From density inequalities to an energy bound: Bi¹²⁺

The bismuth ion Bi¹²⁺ has 71 electrons and a fixed nucleus, with H = Σᵢ(−½∇ᵢ² − 83/rᵢ) + W (continuum, nonrelativistic, atomic units), where W sums 1/rᵢⱼ over 2485 pairs. A state with density ρ has kinetic energy T ≥ K∫ρ^(5/3) with K = 2.235 (Lieb–Thirring, with Frank, Hundertmark, Jex and Nam's constant), and ⟨W⟩ ≥ D(ρ) − C∫ρ^(4/3) with C = 1.68 (Lieb–Oxford), where D is the Hartree energy. Use them to bound Bi¹²⁺'s lowest energy E.

Bounds are rounded outwards (lower ones down, upper ones up). Gaps and percentages come from the printed numbers.

The Hartree–Fock determinant [Xe] 4f¹⁴ 5d³ ⁴F gives E ≤ −20052. It has T = 20053 against K∫ρ^(5/3) = 14895, and a repulsion 359 below its Hartree energy against the allowance C∫ρ^(4/3) = 785 (ρ spherically averaged). So Lieb–Thirring gives away 5158, or 26% of T, and Lieb–Oxford 426.

Without W, Lieb–Thirring gives E ≥ −1.471 × 83² × 71^(1/3) ≥ −41962, where the exact shells give −83²(2/2 + 8/8 + 18/18 + 32/32 + 11/50) ≥ −29072. To keep W, use D(ρ) ≥ ∫Vρ − D(σ), which drops D(ρ − σ) ≥ 0. Here σ is a sum of Gaussians of charges q and radii a, with the potential V = Σq erf(r/a)/r. Then E ≥ 71μ − D(σ) + ∫min[Kρ^(5/3) − Cρ^(4/3) − (83/r − V + μ)ρ], minimized over ρ at each point. With (q, a) = (1.5, 0.0086), (8.2, 0.041), (24.5, 0.13), (36.3, 0.39) and μ = −12, E ≥ −30666. That is still 1594 below the bare shells.

Instead, apply Lieb–Thirring only to a share ε of T, just to tame the concave term, and keep the rest exact. As f(ρ) = εKρ^(5/3) − Cρ^(4/3) ≥ −C²ρ/(4εK), that costs about εT + 71C²/(4εK) = 20053ε + 22.4/ε, which suggests ε ≈ 0.033. The full bound is best at ε = 0.033, which leaves 71 electrons in h = −0.4835∇² − 83/r + V − C²/(0.132K), a shift of about 9.57. Then (q, a) = (1.2, 0.01), (5, 0.04), (15.4, 0.11), (33.3, 0.32), (16.1, 0.74) gives D(σ) ≤ 7494.25 (the unrounded sum of self-energies near 57.4, 249, 860, 1382, 140 and cross terms near 164, 189, 141, 29.5, 742, 583, 123, 1710, 374, 750) and, per electron, the lower bounds 1s² −3066.23, 2s² −527.69, 2p⁶ −508.06, 3s² −137.99, 3p⁶ −128.78, 3d¹⁰ −111.62, 4s² −43.07, 4p⁶ −39.10, 4d¹⁰ −31.79, 4f¹⁴ −22.00, 5s² −20.64, 5p⁶ −19.24, 5d³ −16.88, so E ≥ −13555.06 − 7494.25 ≥ −21050.

A better line under f is a tangent to its convex envelope g, taken at the local value of σ: f(ρ) ≥ g(σ) + g′(σ)(ρ − σ). For ε = 0.047, g = f above ρ = (C/(2εK))³ = 511, where the determinant has about 19 electrons. Now h = −0.4765∇² − 83/r + V + g′(σ), with (q, a) = (0.15, 0.0053), (1.2, 0.012), (5.2, 0.043), (15, 0.11), (34.2, 0.32), (15.2, 0.74). The tables give its terms at a few radii (adding V's parts as rounded), and then its filled levels beside the unscreened ones.

r | σ | V | g′(σ)
0.01 | 80800 | 15 + 91 + 134 + 153 + 121 + 23 = 537 | 230
0.03 | 9530 | 5 + 40 + 117 + 150 + 120 + 23 = 455 | 31.2
0.1 | 1110 | 1 + 12 + 52 + 120 + 117 + 23 = 325 | −4.42
0.3 | 84.7 | 0.5 + 4.0 + 17.3 + 50.0 + 92.9 + 22.0 = 186.7 | −6.72
1 | 1.1 | 0.1 + 1.2 + 5.2 + 15.0 + 34.2 + 14.3 = 70.0 | −6.72
3 | under 0.001 | 0.05 + 0.40 + 1.73 + 5.00 + 11.40 + 5.07 = 23.65 | −6.72

subshell | electrons | −83²/(1.906n²) | determinant's orbital energy | level ≥
1s | 2 | −3614 | −3008 | −2948.45
2s | 2 | −904 | −521 | −512.14
2p | 6 | −904 | −501 | −495.34
3s | 2 | −402 | −133 | −133.29
3p | 6 | −402 | −124 | −125.08
3d | 10 | −402 | −107 | −109.28
4s | 2 | −226 | −37.4 | −39.71
4p | 6 | −226 | −33.2 | −35.99
4d | 10 | −226 | −25.6 | −28.96
4f | 14 | −226 | −15.2 | −19.35
5s | 2 | −145 | −12.7 | −17.76
5p | 6 | −145 | −11.0 | −16.43
5d | 3 | −145 | −8.53 | −14.12

With D(σ) ≤ 7562.48 (the unrounded sum of self-energies near 1.69, 47.9, 251, 816, 1458, 125 and cross terms near 15.5, 20.3, 23.1, 18.1, 3.48, 158, 184, 145, 27.8, 745, 622, 120, 1711, 344, 728) and ∫[σg′(σ) − g(σ)] ≤ 264.03, E ≥ −13035.40 − 7562.48 − 264.03 ≥ −20862. Other shares, with σ refitted, give:

ε | constant shift: E ≥ | tangent: E ≥ | gain
0.01 | −22139 | −22136 | 3
0.02 | −21221 | −21180 | 41
0.09 | −21895 | −21002 | 893
0.2 | −24734 | −21616 | 3118

Evaluating each step in the determinant splits the gap (uncertified):

step | constant, ε = 0.033 | tangent, ε = 0.047
Lieb–Oxford | 426 | 426
Lieb–Thirring on εT | 170 | 242
replacing f by a line | 386 | 131
D(ρ − σ) | 1 | 2
the rest (orbital relaxation, mesh and rounding) | 15 | 9

The pointwise, constant and tangent bounds miss the determinant by 53%, 5.0% and 4.0% of its energy. In the last, Lieb–Oxford causes 53% of the gap. The bound −20862 closes 91% of the bare shells' gap. Onsager's smearing, which needs no share of T, gives the best bound, E ≥ −20398. The pointwise, constant and tangent bounds took 1, 2 and 8 seconds, but the constant one started from the σ of Onsager's bound, which took 8.